Bounds on He₄⁶⁺ (line, R = 2 bohr) carried over from other molecules

Two electrons move in the continuum around fixed nuclei: He(1), He(2), He(3) and He(4) lie on a line in that order, with spacing R, where R = 2. In atomic units Ĥ = h₁ + h₂ + 1/r₁₂, with h = −∇²/2 − 2/r_He(1) − 2/r_He(2) − 2/r_He(3) − 2/r_He(4). Energies omit the nuclear repulsion, 3·4/2 + 2·4/4 + 4/6 ≈ 8.667. The point group is D∞h, of whose rotations about the z axis only multiples of 45° are used to sort the states. How well do certified results for other charges and sizes bound the energy E of its lowest singlet and triplet, with no new integral?

Bounds are rounded outwards (lower ones down, upper ones up), with L/κ and its weighted sum rounded down. Percentages come from the printed numbers.

Let another molecule have the certified lower bound L, and fit on some of these centres when enlarged κ times. Scaling gives κT − ΣZ/r + 1/r₁₂ ≥ L/κ with its charges Z, where T is the kinetic energy. Averaging over equivalent placings shares those charges out. From a library of solved molecules of comparable charge and size, a linear program picks some, with weights w that use no more repulsion than Ĥ has (Σw ≤ 1), and leave a share t = 1 − Σwκ ≥ 0 of T. If charges totalling z are still missing, they and tT are bounded like a hydrogenic atom, which costs z²/t for singlets and 5z²/(8t) for triplets. Then E is at least Σ wL/κ less that cost. Each row names a molecule, its charges and the centres that it is put on, and κ is the first two centres' distance here over that in the molecule (rounded up if irrational).

singlets of diatomics | L | κ | Z at He(1) | Z at He(2) | L/κ | w
Li₂⁴⁺ (3, 3) on He(1), He(2) | −10.670 | 2/3 = 2/3 | 1.5 | 1.5 | −16.005 | 0.5
C₂¹⁰⁺ (6, 6) on He(1), He(2) | −44.857 | 2/1.25 = 1.6 | 3 | 3 | −28.036 | 5/12
weighted sum |  | 1 | 2 | 2 | −19.6842 | 11/12

No charge is missing, so E ≥ −19.6842.

singlets of up to three centres | L | κ | Z at He(1) | Z at He(2) | L/κ | w
BeLiH⁶⁺ (3, 1, 4) on He(1), He(2), He(4) | −16.666 | 2/1 = 2 | 3.5 | 0.5 | −8.333 | 0.04
LiHe₂⁵⁺ (3, 2, 2) on He(1), He(2), He(3) | −10.387 | 2/2 = 1 | 1.5 | 2 | −10.387 | 0.44
BeLi⁵⁺ (4, 3) on He(1), He(2) | −16.063 | 2/2.5 = 0.8 | 2 | 1.5 | −20.079 | 0.2
B₂⁸⁺ (5, 5) on He(1), He(2) | −29.508 | 2/2 = 1 | 2.5 | 2.5 | −29.508 | 0.32
weighted sum |  | 1 | 2 | 2 | −18.3620 | 1

No charge is missing, so E ≥ −18.3620.

singlets of up to four centres | L | κ | Z at He(1) | Z at He(2) | L/κ | w
Be₃¹⁰⁺ (4, 4, 4) on He(1), He(2), He(3) | −27.140 | 2/1.25 = 1.6 | 2 | 4 | −16.963 | 1/7
He₃H⁵⁺ (2, 2, 1, 2) on He(1), He(2), He(3), He(4) | −6.536 | 2/2.5 = 0.8 | 2 | 1.5 | −8.170 | 9/14
He₃H⁵⁺ (2, 2, 2, 1) on He(1), He(2), He(3), He(4) | −7.055 | 2/2.5 = 0.8 | 1.5 | 2 | −8.819 | 1/7
Li₃He⁹⁺ (3, 3, 2, 3) on He(1), He(2), He(3), He(4) | −20.926 | 2/1 = 2 | 3 | 2.5 | −10.463 | 1/14
weighted sum |  | 1 | 2 | 2 | −9.6827 | 1

No charge is missing, so E ≥ −9.6827. From above, the library's best singlet trial function for this shape, that of Li₂H₂⁶⁺ (1, 3, 3, 1) on He(1), He(2), He(3), He(4), with κ = 1.6, has T ≤ 7.907, 1/r₁₂ ≤ 1.079 and Σ1/r ≥ 1.171 at He(1)/He(4) and 3.747 at He(2)/He(3), so E ≤ 7.907/1.6² + (1.079 − 4·1.171 − 4·3.747)/1.6 ≤ −8.531.

triplets of diatomics | L | κ | Z at He(1) | Z at He(2) | L/κ | w
Li₂⁴⁺ (3, 3) on He(1), He(2) | −10.670 | 2/3 = 2/3 | 1.5 | 1.5 | −16.005 | 0.5
C₂¹⁰⁺ (6, 6) on He(1), He(2) | −44.837 | 2/1.25 = 1.6 | 3 | 3 | −28.024 | 5/12
weighted sum |  | 1 | 2 | 2 | −19.6792 | 11/12

No charge is missing, so E ≥ −19.6792.

triplets of up to three centres | L | κ | Z at He(1) | Z at He(2) | L/κ | w
BeHeH⁵⁺ (4, 1, 2) on He(1), He(2), He(3) | −12.305 | 2/2 = 1 | 2 | 1.5 | −12.305 | 1/3
Be₃¹⁰⁺ (4, 4, 4) on He(1), He(2), He(3) | −26.610 | 2/1.25 = 1.6 | 2 | 4 | −16.632 | 0.25
BLi⁶⁺ (5, 3) on He(1), He(2) | −19.815 | 2/2.5 = 0.8 | 2.5 | 1.5 | −24.769 | 1/3
weighted sum |  | 1 | 2 | 2 | −16.5160 | 11/12

No charge is missing, so E ≥ −16.5160.

triplets of up to four centres | L | κ | Z at He(1) | Z at He(2) | L/κ | w
Be₃¹⁰⁺ (4, 4, 4) on He(1), He(2), He(3) | −26.610 | 2/1.25 = 1.6 | 2 | 4 | −16.632 | 1/7
He₃H⁵⁺ (2, 2, 1, 2) on He(1), He(2), He(3), He(4) | −6.503 | 2/2.5 = 0.8 | 2 | 1.5 | −8.129 | 9/14
He₃H⁵⁺ (2, 2, 2, 1) on He(1), He(2), He(3), He(4) | −7.023 | 2/2.5 = 0.8 | 1.5 | 2 | −8.779 | 1/7
Li₃He⁹⁺ (3, 3, 2, 3) on He(1), He(2), He(3), He(4) | −20.178 | 2/1 = 2 | 3 | 2.5 | −10.089 | 1/14
weighted sum |  | 1 | 2 | 2 | −9.5766 | 1

No charge is missing, so E ≥ −9.5766. From above, the library's best triplet trial function for this shape, that of Li₂H₂⁶⁺ (1, 3, 3, 1) on He(1), He(2), He(3), He(4), with κ = 1.6, has T ≤ 9.663, 1/r₁₂ ≤ 0.781 and Σ1/r ≥ 1.207 at He(1)/He(4) and 3.880 at He(2)/He(3), so E ≤ 9.663/1.6² + (0.781 − 4·1.207 − 4·3.880)/1.6 ≤ −8.454.

Solving this system directly shows the losses. In brackets is each bound's distance from the direct upper bound, relative to the ionization energy (the ion's ground energy, from a separate trial function, less this level's upper bound: −4.654 + 8.659 = 4.005 for ¹Σg⁺, −4.654 + 8.577 = 3.923 for ³Σu⁺):

spin | direct enclosure | direct, without electron repulsion | carried lower bounds | carried upper bound
singlet | [−8.659358, −8.659250] | −9.312 (16%) | −19.6842 (275%), −18.3620 (242%), −9.6827 (26%) | −8.531 (3.2%)
triplet | [−8.5772695, −8.5771920] | −9.018 (11%) | −19.6792 (283%), −16.5160 (202%), −9.5766 (25%) | −8.454 (3.1%)